Sums of squares for the gap of an anisotropic spin-½ ladder with an exact ground state

On an infinite chain with the rung singlet |s⟩ and the rung triplets |+⟩, |0⟩, |−⟩, Ω has amplitudes ⋯A(s₁)A(s₂)⋯, where
A(s) = [[3,0], [0,3]]
A(+) = [[0,18], [0,0]]
A(0) = [[1,0], [0,−1]]
A(−) = [[0,0], [−1,0]]
In H = Σhᵢ, each h projects 2 adjacent sites on the kernel of their density matrix in Ω. Bound the bulk gap Δ.

All bounds are rounded outwards (lower ones down, upper ones up). The percentage width comes from the printed bounds, as does the percentage after “at least”, which is rounded down.

The entries of A(s₁)A(s₂) give the 2-site states that occur in Ω:
(1,1): 9|ss⟩ + 3|s0⟩ − 18|+−⟩ + 3|0s⟩ + |00⟩
(1,2): 54|s+⟩ + 54|+s⟩ − 18|+0⟩ + 18|0+⟩
(2,1): −3|s−⟩ + |0−⟩ − 3|−s⟩ − |−0⟩
(2,2): 9|ss⟩ − 3|s0⟩ − 3|0s⟩ + |00⟩ − 18|−+⟩
They span 4 of 16 dimensions. Products of length 1 span all 2×2 matrices and 2 sites have exactly 4 zero-energy states. So on any longer stretch those differ only by their end indices, and Ω is the infinite chain's only one. The range of h, split into the parts P that it does not mix, is the orthogonal complement, spanned by these orthogonal vectors (squared norms in brackets):
P₁: φ₁ = |++⟩ (1)
P₂: φ₂ = |−−⟩ (1)
P₃: φ₃ = |s0⟩ − |0s⟩ (2); φ₄ = 2|ss⟩ + |+−⟩ + |−+⟩ (6); φ₅ = 3|s0⟩ + |+−⟩ + 3|0s⟩ − |−+⟩ (20); φ₆ = |ss⟩ − |+−⟩ − 27|00⟩ − |−+⟩ (732)
P₄: φ₇ = |s+⟩ − |+s⟩ (2); φ₈ = |+0⟩ + |0+⟩ (2); φ₉ = |s+⟩ + |+s⟩ + 3|+0⟩ − 3|0+⟩ (20)
P₅: φ₁₀ = |s−⟩ − |−s⟩ (2); φ₁₁ = |0−⟩ + |−0⟩ (2); φ₁₂ = |s−⟩ + 3|0−⟩ + |−s⟩ − 3|−0⟩ (20)

The transfer map E(X) = ΣA(s)XA(s)ᵀ is [[10,324], [1,10]] on X₁₁,X₂₂ and 8 on X₁₂ (likewise transposed). From (x + 8)(x − 8)²(x − 28) = 0 its top eigenvalue is λ = 28, with left eigenvector L = diag(1, 18) and right R = diag(18, 1). The next in modulus is 8, so the correlation length is 0.798.

Upper bound. Superpose, with phases zˣ = e^(ikx), the states in which site x has B in place of A, where B(s) = 3e₁₂, B(+) = 0, B(0) = e₁₂, B(−) = −e₂₂ in matrix units eᵢⱼ. A term of H feels only the copies with B under it, and each φ with N ≠ 0 contributes:
φ | N = ⟨φ|BA + zAB⟩ | tr(N†LNR)/‖φ‖²
φ₂ | e₂₁ | 324
φ₃ | −6e₁₂ | 18
φ₄ | 18e₁₂ | 54
φ₆ | 36e₁₂ | 108/61
φ₁₀ | −3e₁₁ + 3e₂₂ | 162
φ₁₁ | −e₁₁ + e₂₂ | 18
φ₁₂ | −6e₁₁ − 6e₂₂ | 324/5
The sum 642.6, over λ²tr(LR) = 28224, is the energy per site: 0.02277 at k = 0. Copies 0,1,2,3 sites apart overlap by 1/36, 1/126, 1/441, 2/3087, and the Fourier sum of all overlaps is the squared norm per site, 1/20. So Δ ≤ 0.456. The single mode Σₓe^(ikx)(Oₓ − ⟨O⟩)Ω with O = Sᶻ and k = π gives 0.456. Optimizing B on 1, 2, 3, 4 sites (12, 48, 192, 768 parameters, 4 s) gives Δ ≤ 1361/2989, 0.44458, 0.44444, 0.44443 at k = 0.

A short certificate, checked exactly, is M = {h₁,h₂} + (2/5)h₁ + (2/5)h₂ ≥ 0, with h² = h. The anticommutators have total weight 1 at distance 1, as in H², and farther terms commute and have products ≥ 0. So the translates of M add up to at most H² − (1/5)H, and Δ ≥ 1/5.

Lower bounds. Let εₘ be the least nonzero level of m consecutive terms with open ends. Terms more than 1 apart commute, so their products are ≥ 0, and ‖h‖ ≤ 1. Squaring the block and adding its translates, as Knabe did, then gives Δ ≥ (mεₘ − 1)/(m − 1). Gosset and Mozgunov's weights j(m + 1 − j) on the terms give (25/21)(ε₄ − 1/5) at m = 4. More flexibly, a semidefinite program makes Σᵢⱼhᵢhⱼ/(m − |i − j|) − γΣhᵢ/m + Y⊗1 − 1⊗Y ≥ 0 on the block, where Y acts on the excited states of m − 1 terms, within each class of strings that they connect. Over all translates Y cancels and only distant products are missing, so H² ≥ γH and Δ ≥ γ.
m | largest matrix | εₘ ≥ | Knabe | Gosset–Mozgunov | unknowns in Y | γ | seconds
2 | 20 | 3/5 | 1/5 | 1/5 | 24 | 0.271 | 0.04
3 | 70 | 0.5433 | 0.314 | 0.337 | 425 | 0.417 | 0.3
4 | 252 | 0.5093 | 0.345 | 0.368 | 6312 | 0.44362 | 52

What mattered at m = 3. Each version of that inequality is limited by a worst block state (uncertified), whose products at distance 0, 1, … add up to about the best γ, in units of its energy. With Y = 0 it has 24, 52, 24% of its energy on successive terms (averaged over degenerate states), whereas Y forces equal shares.
version | % of its energy in the leading parts of h | products by distance | γ
Y = 0 | P₃: 22, P₄: 22, P₅: 22, P₁: 17, the rest: 17 | 1.000, −0.689, 0.026 | 0.336
no products beyond distance 1 | P₃: 23.2, P₄: 22.7, P₅: 22.7, P₁: 15.7, the rest: 15.7 | 1.000, −0.698 | 0.301
full | P₃: 22.8, P₄: 22.5, P₅: 22.5, P₁: 16.1, the rest: 16.1 | 1.000, −0.599, 0.017 | 0.417
The best trial state puts 24, 24, 12, 20, 20% of its energy in P₁, P₂, P₃, P₄, P₅ (averaged over 2 degenerate ones).

So 0.44362 ≤ Δ ≤ 0.44443, a width of 0.18% of the upper bound. The level ε₄ exceeds Δ by at least 14%. A ring of 7 sites has gap 0.444 (uncertified).